Closed-walk bounds for the Γ-matrix Kitaev model on a four-coordinated tetragonal net, K = (2, 3, 2)

Spins 3/2, each with five anticommuting Hermitian matrices Γ that square to 1, sit on an infinite four-coordinated tetragonal net. Its 3D cell has eight sites (A1 to A8), and A5(−1,0,1) is A5 shifted by (−1,0,1) cells. Each cell's 16 bonds form three symmetry classes:
class 1, K₁ = 2: A1–A7, A2–A5(−1,0,1), A3–A4, A6–A8(0,0,1) (making dimers)
class 2, K₂ = 3: A1–A2, A1–A2(1,0,0), A3–A6, A3–A6(1,0,0), A4–A5, A4–A5(0,1,0), A7–A8, A7–A8(0,−1,0) (making chains)
class 3, K₃ = 2: A1–A3, A2–A6(0,−1,0), A4–A7(1,1,0), A5–A8 (making dimers)
A site uses a different Γ for each of its bonds in H = Σ K ΓᵢΓⱼ. Bound the ground-state energy per site, e, without assuming a flux sector.

Bounds are rounded outwards (lower ones down, upper ones up), and any percentage after “over” down. Gaps come from the printed bounds.

Kitaev's mapping turns H into free Majorana fermions with conserved bond signs uᵢⱼ = −uⱼᵢ = ±1. For the best signs, e = −⟨|ε|⟩/2, averaged over the eigenvalues ε of Mᵢⱼ = iKuᵢⱼ. Row sums show |ε| ≤ 10. The moments μₙ = ⟨εⁿ⟩ count closed walks, and odd loops cancel against their reverses. Let w₁, w₂ be the mean product of iu around these loops, from −1 (π flux) to 1:
w₁: A4–A5–A8–A7(0,1,0)–A8(0,1,0)–A5(0,1,0), four hexagons a cell
w₂: A1–A3–A4–A5–A8–A7, four hexagons a cell
With ΣK² = 26 at A1,
  μ₂ = 26
  μ₄ = 1158
  μ₆ = 60788 + 1944w₁ + 864w₂
  μ₈ = 3467782 + 290304w₁ + 140544w₂ + 103680v
where −1 ≤ v ≤ 1 averages the 40 further loops a cell that 8 steps can trace.

Cauchy–Schwarz gives e ≥ −√μ₂/2 ≥ −2.5496. An even polynomial that touches t = |ε| from above at 3 and 8 uses more:
  83520 + 13465t² − 170t⁴ + t⁶ − 63888t = (t − 3)²(t − 8)²(145 + 22t + t²) ≥ 0.
Averaging gives 63888⟨|ε|⟩ ≤ 297538 + 1944w₁ + 864w₂, which is at most 300346, at w₁ = 1 and w₂ = 1. So e ≥ −150173/63888 > −2.3506.

For a trial sector, take u = 1 along each bond as listed, but −1 on A1–A2(1,0,0), A3–A6(1,0,0), A4–A5(0,1,0), A7–A8(0,−1,0) and A5–A8, repeated in every cell. Then w₁ = 1 and w₂ = 1, and this sector has μ₄ = 1158 and μ₆ = 63596. Hölder's inequality gives e ≤ −√(μ₂³/μ₄)/2 ≤ −1.9479, and polynomials under |ε| of degree 8, 12 and 32 give −2.1853, −2.2426 and −2.2845. An uncertified band sum is −2.2904.

Any even polynomial above |ε| on [0, 10] bounds e from below once every loop is given its worst flux. A linear program picks one of each degree, and Sturm's theorem checks it. The last two columns describe the uncertified optimum, and like the gap they use the loop relations.
degree | loop types | e ≥ | with loop relations | relative gap to −2.2845 | touches at t | w₁, w₂
2 | 0 | −2.5496 | −2.5496 | 12% | 5.1 | –
4 | 0 | −2.4332 | −2.4332 | 6.5% | 4.4, 10.0 | –
6 | 2 | −2.3451 | −2.3451 | 2.7% | 3.3, 7.6 | 1, 1
8 | 9 | −2.3362 | −2.3328 | 2.1% | 3.1, 7.3, 10.0 | 1, 1
10 | 27 | −2.3265 | −2.3121 | 1.2% | 2.5, 5.5, 8.1 | 1, 1
12 | 132 | −2.3265 | −2.3086 | 1.1% | 2.4, 5.3, 8.0, 10.0 | 1, 1
The 2972 loop relations at degree 12 are among the linear inequalities that follow when two loops' signs fix that of a third.

The best lower bound is the table's entry for degree 12 with loop relations, from a separate polynomial that isn't printed. So −2.3086 ≤ e ≤ −2.2845. At degree 12 with the loop relations, w₁ ≤ −0.17 would force e ≥ −2.2842, so over 41% of those hexagons have zero flux. The 0.0241 between the bounds is too wide for this energy argument to fix the sign of w₁ or w₂.